The best order of 6 unequal screened charges in a linear harmonic trap

6 classical particles move on the x axis: 3 of kind A (charge q = 1, trap energy 0.5x²), 1 of kind B (charge q = 2, trap energy x²), 1 of kind C (charge q = 3, trap energy 1.5x²) and 1 of kind D (charge q = 6, trap energy 3x²). A pair at distance r adds qq′ exp(−r)/r. Find the order in the ground state, and enclose its energy E₀.

Bounds, including the cost of other orders, are rounded outwards (lower ones down, upper ones up), and the closest rival's energy down and its slack up. Percentages come from the printed bounds.

Clusters first. Write each trap energy as kx²/2. The k total 14, so Lagrange's identity bounds the trap energy below by Σ_pairs kk′r²/28, and each pair can be minimized alone.
pair | number | energy | best r | minimum
AA | 3 | (1/28)r² + exp(−r)/r | 1.846 | 0.20722
AB | 3 | (1/14)r² + 2 exp(−r)/r | 1.846 | 0.41445
AC | 3 | (3/28)r² + 3 exp(−r)/r | 1.846 | 0.62167
AD | 3 | (3/14)r² + 6 exp(−r)/r | 1.846 | 1.24334
BC | 1 | (3/14)r² + 6 exp(−r)/r | 1.846 | 1.24334
BD | 1 | (3/7)r² + 12 exp(−r)/r | 1.846 | 2.48667
CD | 1 | (9/14)r² + 18 exp(−r)/r | 1.846 | 3.73001
So E₀ ≥ 14.92. The sum of a triple's three such pair energies has the minimum (certified as below) AAA 0.793 (×1), ABA 1.248 (×3), ACA 1.682 (×3), ADA 2.949 (×3), ACB 2.705 (×3), ADB 4.630 (×3), ADC 6.292 (×3), BDC 8.788 (×1). Each pair lies in 4 triples, and dividing the total by 4 gives E₀ ≥ 17.02. The 15 clusters of 4, divided by 6, give 19.44. The 6 clusters of 5, divided by 4, give 21.34.

In a fixed order each pair energy is convex in x′ − x, so it lies above its tangent at trial positions, a constant force qq′ e⁻ʳ(1 + r)/r². The particles then decouple. With G the net force on one from the others, minimizing kx²/2 − Gx gives E ≥ E_trial − Σ (kx − G)²/(2k) for that whole order. Take AACDBA at −2.57, −1.87, −1, 0.31, 1.57, 2.46. For each later particle, a row gives the distance, the pair energy and the force on that particle.
A₁ | 0.7, 0.7094, 1.7228 | 1.57, 0.3975, 0.6507 | 2.88, 0.1169, 0.1576 | 4.14, 0.0077, 0.0096 | 5.03, 0.0013, 0.0016
A₂ | 0.87, 1.4447, 3.1052 | 2.18, 0.3111, 0.4538 | 3.44, 0.0186, 0.0241 | 4.33, 0.003, 0.0037
C₃ | 1.31, 3.7075, 6.5376 | 2.57, 0.1787, 0.2482 | 3.46, 0.0273, 0.0351
D₄ | 1.26, 2.7015, 4.8455 | 2.15, 0.3251, 0.4763
B₅ | 0.89, 0.9228, 1.9597
particle | G | kx | slack
A₁ | −2.5423 | −2.57 | 0.00038
A₂ | −1.864 | −1.87 | 1.8×10⁻⁵
C₃ | −3.065 | −3 | 0.00070
D₄ | 1.8272 | 1.86 | 9.0×10⁻⁵
B₅ | 3.1677 | 3.14 | 0.00019
A₆ | 2.4764 | 2.46 | 0.00013
The rows' pair energies sum to 1.2328 + 1.7774 + 3.9135 + 3.0266 + 0.9228, and the trap adds 12.3299. The minimum for AACDBA is therefore in [23.2014, 23.2030].

trial for AACDBA | lower | upper | gap/E₀
equal spacing 1 from −2.7, matched to the equilibrium | 1 | 26 | 108%
equilibrium rounded to 0.1 | 23.06 | 23.22 | 0.69%
equilibrium rounded to 0.01 | 23.2014 | 23.2030 | 0.0069%
equilibrium rounded to 0.001 | 23.202745 | 23.202780 | 0.00015%
Measured from the final upper bound, the cluster bounds leave 36%, 27%, 16% and 8.0%.

The closest rival, AABDCA, taken at −2.59, −1.91, −1.16, 0.04, 1.39, 2.42, has the unbalanced forces −0.0656, 0.1018, 0.0303, −0.1772, 0.1147, −0.014, so it can't go below its energy less its slack, 23.2893 − 0.0125 = 23.2768. Certifying all 60 orders (up to reflection) at their equilibria, in interval arithmetic, took 0.08 s. The table has the lowest 14 and the highest two.
rank | order | spacings | E, at least
1 | AACDBA | 0.70, 0.87, 1.31, 1.26, 0.89 | 23.202776
2 | AABDCA | 0.69, 0.75, 1.20, 1.36, 1.03 | 23.2884
3 | AADCBA | 0.72, 1.14, 1.29, 0.99, 0.87 | 23.375
4 | ABADCA | 0.87, 0.71, 1.01, 1.36, 1.03 | 23.414
5 | ABDACA | 0.89, 1.26, 0.99, 0.80, 1.01 | 23.488
6 | AACDAB | 0.70, 0.87, 1.31, 1.06, 0.79 | 23.488
7 | AAADCB | 0.69, 0.60, 1.04, 1.32, 1.09 | 23.533
8 | AADBCA | 0.72, 1.13, 1.16, 0.95, 1.01 | 23.589
9 | AADCAB | 0.72, 1.13, 1.29, 0.80, 0.76 | 23.708
10 | ACADAB | 1.01, 0.80, 0.99, 1.06, 0.79 | 23.775
11 | ACDAAB | 1.03, 1.35, 0.99, 0.55, 0.75 | 23.788
12 | AAACDB | 0.67, 0.58, 0.79, 1.29, 1.38 | 23.862
13 | AABDAC | 0.69, 0.75, 1.19, 1.02, 0.85 | 23.864
14 | AADACB | 0.72, 1.13, 0.98, 0.77, 1.07 | 23.866
59 | CAAABD | 0.78, 0.49, 0.47, 0.60, 1.13 | 26.93
60 | CBAAAD | 0.96, 0.61, 0.46, 0.47, 0.94 | 27.01
The first equilibrium's energy is at most 23.202777. So 23.202776 ≤ E₀ ≤ 23.202777, and the ground state is AACDBA. Any inequivalent order costs at least 0.085 more, about 0.37% of E₀.